Whole electrons as constraints: nitroacetylene (C₂HNO₂) as the C1–C2 bond stretches, (8e, 8o)

The model geometry is planar C2v, with these bond lengths in Å: C1–C2 1.20; C2–N 1.39; each N–O 1.21; C1–H 1.05. Angles: C2–C1–H 180°, C1–C2–N 180°, O1–N–C2 117°. From there C1–C2 is set to r = 1.2, 2.4, 3 and 3.8 Å, the pieces moving rigidly. At each point H is the Coulomb Hamiltonian of 8 electrons in the 8 active orbitals of a ¹A₁ CASSCF/6-31G solution, with 14 inner orbitals (9 a₁, 1 b₁, 4 b₂) kept full. This finite model is defined by its integrals in double precision, and its lower bounds say nothing about the continuum.

The active orbitals are rotated to diagonalize their Löwdin population on one side of the bond, A (C1 and H), assigned to A if that exceeds ½, and made natural within each side. At 3.8 Å, A has orbitals 1, 2 and 3 of these (C2v labels):
1 (a₁): on C1; C1 2s 82%, C1 2p 17%
2 (b₂): C1 2p
3 (b₁): C1 2pπ
4 (a₁): on C2; C2 2s 81%, C2 2p 19%
5 (a₂): nonbonding π; O 2p 100%
6 (b₂): C2 2p
7 (b₁): π*(N–O); O 2p 66%, N 2p 23%
8 (b₁): π*(C2–N); C2 2p 86%, N 2p 10%

E(r) is H's lowest singlet eigenvalue, in millihartree (mEh) from −280.274 hartree, and the stretching energy is E(3.8 Å) − E(1.2 Å). Do the density-matrix lower bounds share out fractions of an electron, and what does it buy to forbid that?

Energy bounds are rounded outwards (lower ones down, upper ones up). The gaps and percentages that follow come from the printed numbers.

⟨H⟩ is linear in the one- and two-electron density matrices (the moments), so its minimum under conditions that every state obeys is a lower bound, here certified in interval arithmetic. The minimizing moments are called the optimum. With annihilators a, occupations n = a†a and their total N, ⟨B†B⟩ ≥ 0 for any linear combination B of monomials aa (D), a†a† (Q) or a†a (G). For aaa (T1) or a†aa (T2), the three-electron terms cancel in ⟨B†B + BB†⟩ ≥ 0. The moments are spin-invariant, and obey the sum rules ⟨X(N − 8)⟩ = ⟨XS_z⟩ = 0 for X = 1 or a†a.

A count K, meaning a sum of occupations with integer coefficients, has integer eigenvalues, so ⟨(K − j)(K − j − 1)⟩ ≥ 0 for every whole j. This cut is linear in the moments. It says that if ⟨K⟩ has the fractional part f, then K's variance is at least f(1 − f), where G only asks for 0.

Full CI gives a numerically exact trial state Ψ, and a stretching energy of 334.768 mEh. Each lower bound below is followed by its gap to the trial energy, as a share of that. N_A counts the active electrons on A, and is listed by its mean and variance (rounded and uncertified). A ! marks a variance that no state could have.
r | E ≤ | N_A in Ψ | E ≥ by DQG | its N_A | E ≥ by DQG+T1+T2 | its N_A
1.2 Å | −0.228 | 2.974, 0.830 | −7.47 (2.2%) | 2.972, 0.799 | −1.060 (0.25%) | 2.974, 0.822
2.4 Å | 341.32 | 2.972, 0.115 | 319.6 (6.5%) | 2.953, 0.104 | 338.05 (0.98%) | 2.966, 0.108
3 Å | 361.86 | 2.995, 0.016 | 339.2 (6.8%) | 2.940, 0.015 ! | 355.61 (1.9%) | 2.971, 0.016 !
3.8 Å | 334.540 | 3.000, 0.000 | 320.05 (4.3%) | 2.957, 0.004 ! | 334.335 (0.061%) | 3.000, 0.000
So at 3.8 Å, DQG shares the charge between the sides as no state or mixture of states could.

At 3.8 Å, Ψ has the leading weights |21022100⟩ 0.816, |21020120⟩ 0.128, |01222100⟩ 0.022, |21002102⟩ 0.019 (digits are occupations), and the mean occupations 1.95, 1.00, 0.05, 1.94, 1.73, 1.00, 0.28, 0.05. The DQG optimum has 1.90, 0.88, 0.17, 1.89, 1.74, 0.88, 0.35, 0.19. A search over coefficients 0 and ±1 now adds, at first one at a time, cuts that are violated by over 0.001 (n with no arrow counts both spins). Each line describes the optimum under the cuts above it, only the first few are shown, and a sum marked ≈ was taken before rounding. From DQG, each line's cut is the best of up to six tried, except an opening one for N_A.

From DQG, where E ≥ 320.05:
K = N_A = n₁ + n₂ + n₃ has the mean 1.903 + 0.881 + 0.173 ≈ 2.957 and, from its terms' variances and covariances, the variance 0.184 + 0.107 + 0.215 + 2(−0.017 − 0.158 − 0.077) ≈ 0.004, below 0.957×0.043 = 0.041 (in Ψ, 3.000 and 0.000). Imposing ⟨(K − 2)(K − 3)⟩ ≥ 0 gives E ≥ 321.02, with 6.7% of the gap closed.
K = n₁↑ + n₂↓ − n₁↓ has the mean 0.471 and the variance 0.222, below 0.471×0.529 = 0.249 (in Ψ, 0.500 and 0.250). Imposing ⟨K(K − 1)⟩ ≥ 0 gives E ≥ 324.49, with 31% of the gap closed so far.
K = n₁↑ + n₂↑ + n₃↑ + n₄↓ + n₅↑ + n₆↑ + n₇↑ + n₈↑ − n₁↓ − n₃↓ − n₄↑ − n₅↓ − n₆↓ − n₇↓ − n₈↓ has the mean 0.497 and the variance 0.179, below 0.497×0.503 = 0.250 (in Ψ, 0.500 and 0.251). Imposing ⟨K(K − 1)⟩ ≥ 0 gives E ≥ 325.11, with 35% of the gap closed so far.
K = n₄↑ + n₆↓ − n₄↓ has the mean 0.437 and the variance 0.219, below 0.437×0.563 = 0.246 (in Ψ, 0.500 and 0.250). Imposing ⟨K(K − 1)⟩ ≥ 0 gives E ≥ 327.61, with 52% of the gap closed so far.

At 2.4 Å, the orbitals are 1 [C1 2pπ, b₁], 2 [C1 2p, b₂], 3 [on C1, a₁], 4 [nonbonding π, a₂], 5 [on C2, a₁], 6 [C2 2pπ, b₁], 7 [C2 2p, b₂] and 8 [π*(N–O), b₁], with the first 3 on A. Ψ has the leading weights |11121110⟩ 0.785, |11101112⟩ 0.065, |11022110⟩ 0.054, |11220110⟩ 0.030, and the mean occupations 0.99, 0.99, 0.98, 1.82, 1.04, 1.01, 1.00, 0.17. The DQG optimum has 0.94, 0.97, 1.05, 1.77, 1.16, 0.98, 0.95, 0.18.

From DQG, where E ≥ 319.6:
K = n₃ + n₅ has the mean 1.047 + 1.158 ≈ 2.206 and, from its terms' variances and covariances, the variance 0.216 + 0.238 + 2(−0.193) ≈ 0.067, below 0.206×0.794 = 0.164 (in Ψ, 2.020 and 0.041). Imposing ⟨(K − 2)(K − 3)⟩ ≥ 0 gives E ≥ 319.8, with 0.9% of the gap closed.
K = n₁ + n₄ + n₆ + n₈ has the mean 3.865 and the variance 0.023, below 0.865×0.135 = 0.117 (in Ψ, 3.990 and 0.021). Imposing ⟨(K − 3)(K − 4)⟩ ≥ 0 gives E ≥ 320.0, with 1.8% of the gap closed so far.
K = n₂ + n₇ − n₈↓ has the mean 1.798 and the variance 0.063, below 0.798×0.202 = 0.161 (in Ψ, 1.906 and 0.097). Imposing ⟨(K − 1)(K − 2)⟩ ≥ 0 gives E ≥ 320.2, with 2.8% of the gap closed so far.
K = n₆↑ + n₈↑ − n₈↓ has the mean 0.489 and the variance 0.217, below 0.489×0.511 = 0.250 (in Ψ, 0.505 and 0.267). Imposing ⟨K(K − 1)⟩ ≥ 0 gives E ≥ 320.4, with 3.7% of the gap closed so far.
K = n₃ + n₅ + n₇ has the mean 3.173 and the variance 0.107, below 0.173×0.827 = 0.143 (in Ψ, 3.016 and 0.042). Imposing ⟨(K − 3)(K − 4)⟩ ≥ 0 gives E ≥ 320.5, with 4.1% of the gap closed so far.

From DQG+T1+T2, where E ≥ 338.05:
K = n₁ + n₄ + n₆ + n₈ has the mean 3.9293 and the variance 0.0590, below 0.9293×0.0707 = 0.0657 (in Ψ, 3.9899 and 0.0207). Imposing ⟨(K − 3)(K − 4)⟩ ≥ 0 gives E ≥ 338.06, with 0.3% of the gap closed.

The lower bounds after up to 100 such cuts each (at most 12 a round), with the share of each gap that the cut for N_A alone closes, and that all of them close (– if the search found none violated by over 0.001 at the start, or there was no gap):
r | DQG and cuts | N_A alone | all cuts | DQG+T1+T2 and cuts | N_A alone | all cuts
1.2 Å | −7.34 (2.1%) | – | 1.8% | −1.060 (0.25%) | – | –
2.4 Å | 320.8 (6.1%) | – | 5.5% | 338.06 (0.97%) | – | 0.3%
3 Å | 343.51 (5.5%) | 3.5% (E ≥ 340.0) | 19% | 356.58 (1.6%) | 3.7% (E ≥ 355.84) | 16%
3.8 Å | 330.34 (1.3%) | 6.7% (E ≥ 321.02) | 71% | 334.335 (0.061%) | – | –

At 3.8 Å, DQG with cuts (17 s, the whole search included) is still looser than DQG+T1+T2 without (3.0 s). In this orbital space the stretching energy is at least 320.05 − (−0.228) = 320.278 mEh by DQG, and at least 334.335 − (−0.228) = 334.563 by DQG+T1+T2.